Weighted cluster bounds for the spinless t–V model on the star lattice at n = 1/2

Spinless fermions move on an infinite two-dimensional lattice with sites A, B, C, D, E and F in each cell. Each cell's bonds, with the far end's cell offset in brackets, are of two types:
  α (in triangles): A–B, A–C, B–C, D–E, D–F, E–F, with t = 1
  β (between triangles): A–D, E–B(1,0), F–C(0,1), with t = 1.5
Each site has three bonds.

  H = Σ_bonds [−t T_ij + V q_i q_j],

with T_ij = c†_i c_j + h.c. and q_i = n_i − ½. Here V = −0.5. There are n = 1/2 fermions per site, or 3 per cell, and e is the ground-state energy per site. How well do clusters of 2 to 14 sites bound e from below?

Bounds are rounded outwards (lower ones down, upper ones up). Unless stated otherwise, gaps and percentages come from the printed numbers.

Single bonds. First write H as a sum of two-site operators h.
  α, 6 per cell: h = −T_12 − 0.5 q_1 q_2. With N = 0 to 2 fermions the lowest levels are −0.125, −0.875 and −0.125.
  β, 3 per cell: h = −1.5 T_12 − 0.5 q_1 q_2. The levels are −0.125, −1.375 and −0.125.
The minima add, so e ≥ [6 × (−0.875) + 3 × (−1.375)]/6 = −1.5625.

Upper bounds come from trial states. Uncorrelated sites, filled at random, have energy 0. A Hartree–Fock state with about equal densities on all sites gives e ≤ −0.8662. Separate strips holding 8/9 of the bonds, in matrix-product states of bond dimension 50, give e ≤ −0.8378. A gap is the distance from a lower bound to −0.8662, relative to the energy 0.8662 gained over the uncorrelated sites.

Anderson's clusters. Averaging a ground state over the lattice's symmetries keeps its energy and gives equivalent terms equal means. All sites are equivalent. So if a cluster operator h has the same total coefficient, for each type of term, as one cell of H − μ Σ q_i, then 6e = ⟨h⟩, which is at least the lowest level λ of h over all sectors of particle number. Each bound has its own best μ, and a cluster's means refer to a mixture of the lowest states of h with the right density. The table gives the lower bound on e when each total is shared equally, and when the shares are optimized. Sites are named by position, so B10 is site B of cell (1,0).
row | sites | shape | bonds | largest sector | equal weights | optimized | gap | seconds
(a) | A00 B00 D00 | path | 1α 1β | 3 | −1.1521 | −1.1521 | 33% | <0.1
(b) | A00 B00 C00 D00 | triangle, one dangling site | 3α 1β | 6 | −1.0903 | −0.9528 | 10% | <0.1
(c) | A00 D00 E00 F00 C01 | triangle, two dangling sites | 3α 2β | 10 | −0.9741 | −0.9515 | 9.8% | <0.1
(d) | A00 B00 C00 D00 E00 F00 | two triangles | 6α 1β | 20 | −1.0441 | −0.9211 | 6.3% | <0.1
(e) | A00 D00 E00 F00 C01 B10 | triangle, three dangling sites | 3α 3β | 20 | −0.9597 | −0.9515 | 9.8% | <0.1
(f) | A00 B00 C00 D00 E00 F00 C01 | two triangles, one dangling site | 6α 2β | 35 | −0.9902 | −0.9144 | 5.6% | 0.2
(g) | A00 B00 C00 D00 E00 F00 C01 B10 | two triangles, two dangling sites | 6α 3β | 70 | −0.9952 | −0.9096 | 5.0% | 0.2
(h) | A00 B00 C00 D00 E00 F00 A01 B01 C01 | three triangles | 9α 2β | 126 | −0.9907 | −0.9012 | 4.0% | 0.3
(i) | A00 D00 E00 F00 A01 B01 C01 D01 B10 | two triangles, three dangling sites | 6α 4β | 126 | −0.9483 | −0.9093 | 5.0% | 0.4
(j) | A00 B00 C00 D00 E00 F00 A01 B01 C01 B10 | three triangles, one dangling site | 9α 3β | 252 | −0.9994 | −0.8956 | 3.4% | 0.5
(k) | A01 D01 E01 F01 C02 F10 A11 B11 C11 D11 | two triangles, four dangling sites | 6α 5β | 252 | −0.9389 | −0.9091 | 5.0% | 0.3
(l) | A00 B00 C00 D00 E00 F00 A01 B01 C01 A10 B10 C10 | four triangles | 12α 3β | 924 | −1.0009 | −0.8874 | 2.4% | 0.8
(m) | A00 D00 E00 F00 A01 B01 C01 D01 A10 B10 C10 D10 | three triangles, three dangling sites | 9α 5β | 924 | −0.9497 | −0.8954 | 3.4% | 2
(n) | D00 E00 F00 A01 B01 C01 D01 E01 F01 A10 B10 C10 D10 B11 | four triangles, two dangling sites | 12α 5β | 3432 | −0.9475 | −0.8949 | 3.3% | 7
(o) | A01 D01 E01 F01 C02 A10 D10 E10 F10 A11 B11 C11 D11 B20 | three triangles, five dangling sites | 9α 7β | 3432 | −0.9307 | −0.8951 | 3.3% | 6
With equal weights (d), (f), (g), (h), (j), (l), (m) and (n) each lose to some smaller cluster. Optimized, (d) with 6 sites beats every equal-weight row.

Number the sites as listed, from 1. Row (b) has bonds α 12 13 23, β 14. Its optimized weights, at μ = −0.09, round to
  h = −5.59(T_12 + T_13)/2 − 0.41 T_23 − 4.5 T_14 − 3.3(q_1 q_2 + q_1 q_3)/2 + 0.3 q_2 q_3 − 1.5 q_1 q_4 + 0.33 q_1 − 0.9(q_2 + q_3)/2 + 1.11 q_4.
With 0, 1, 2, … fermions the lowest levels are about −1.40, −5.717, −5.724, −5.721, −0.86. The proved minimum gives e ≥ −5.7239/6 ≥ −0.9540. A separate certificate, not shown, has less rounded coefficients, and its own minimum over all particle numbers gives −0.9528.

Row (c) has bonds α 23 24 34, β 12 45. Its optimized weights, at μ = −0.1, round to
  h = −3.28(T_23 + T_34)/2 − 2.72 T_24 − 4.5(T_12 + T_45)/2 − 1.72(q_2 q_3 + q_3 q_4)/2 − 1.28 q_2 q_4 − 1.5(q_1 q_2 + q_4 q_5)/2 + 1.14(q_1 + q_5)/2 − 0.08(q_2 + q_4)/2 − 0.46 q_3.
The levels are about −1.43, −5.14, −5.710, −5.708, −3.85, −0.83. The proved minimum gives e ≥ −5.7096/6 = −0.9516. A separate certificate with less rounded coefficients gives −0.9515.

Row (d) has bonds α 12 13 23 45 46 56, β 14. Its optimized weights, at μ = 0.26, round to
  h = −5.33(T_12 + T_13 + T_45 + T_46)/4 − 0.67(T_23 + T_56)/2 − 4.5 T_14 − 3.35(q_1 q_2 + q_1 q_3 + q_4 q_5 + q_4 q_6)/4 + 0.35(q_2 q_3 + q_5 q_6)/2 − 1.5 q_1 q_4 − 0.17(q_1 + q_4)/2 − 1.39(q_2 + q_3 + q_5 + q_6)/4.
The levels are about −0.35, −4.32, −5.527, −5.528, −5.527, −5.503, −1.91. The proved minimum gives e ≥ −5.5283/6 ≥ −0.9214. A separate certificate with less rounded coefficients gives −0.9211.

Row (h) has bonds α 12 13 23 45 46 56 78 79 89, β 14 69. In its certificate, at μ = 0.11, h is the sum over rows of the coefficient times the average of the operators.
operators | equal share | mean at equal shares (uncertified) | optimized coefficient, rounded
T_ij on α bonds, total −6:
  T_12, T_13, T_79, T_89 | 4/9 | 0.27 | −2.76
  T_23, T_78 | 2/9 | 0.90 | −0.28
  T_45, T_56 | 2/9 | 0.33 | −1.39
  T_46 | 1/9 | 0.14 | −1.57
q_i q_j on α bonds, total −3:
  q_1 q_2, q_1 q_3, q_7 q_9, q_8 q_9 | 4/9 | −0.02 | −1.73
  q_2 q_3, q_7 q_8 | 2/9 | −0.20 | 0.14
  q_4 q_5, q_5 q_6 | 2/9 | −0.01 | −0.49
  q_4 q_6 | 1/9 | 0.001 | −0.92
q_i, total −0.66:
  q_1, q_9 | 2/9 | 0.01 | 0.2
  q_2, q_3, q_7, q_8 | 4/9 | −0.05 | −0.58
  q_4, q_6 | 2/9 | 0.05 | −0.02
  q_5 | 1/9 | 0.08 | −0.26
The terms that leave no choice add −4.5(T_14 + T_69)/2 − 1.5(q_1 q_4 + q_6 q_9)/2.
The levels are about −0.80, −3.40, −4.82, −5.411, −5.410, −5.408, −5.406, −5.393, −3.87, −1.46. The proved minimum gives e ≥ −5.4115/6 ≥ −0.9020. A separate certificate with less rounded coefficients gives −0.9012. Equal weights let ⟨T_23⟩ exceed ⟨T_46⟩ by 0.76, and the optimum brings both to about 0.36.

Reweighting (h) gains 0.0895, or 72% of its gap at equal weights. By the unrounded bounds of separate runs, reweighting only T_ij gives 88% of that gain, only q_i q_j gives 51% and only q_i gives 16%. Reweighting all but T_ij gives 55%, all but q_i q_j gives 90% and all but q_i gives 97%.

The gap 0.0350 of (h) splits among the terms of H by the difference of their uncertified means:
term | coefficient per site | mean in the bound | in the best trial state | part of the gap
T_ij on α bonds | −1 | 0.365 | 0.346 | 0.019
T_ij on β bonds | −0.75 | 0.778 | 0.762 | 0.012
q_i q_j on α bonds | −0.5 | −0.021 | −0.030 | 0.005
q_i q_j on β bonds | −0.25 | −0.147 | −0.145 | −0.001

Result: −0.8874 ≤ e ≤ −0.8662, a gap of 2.4%. The lower bound comes from row (l), by a separate certificate that is not shown.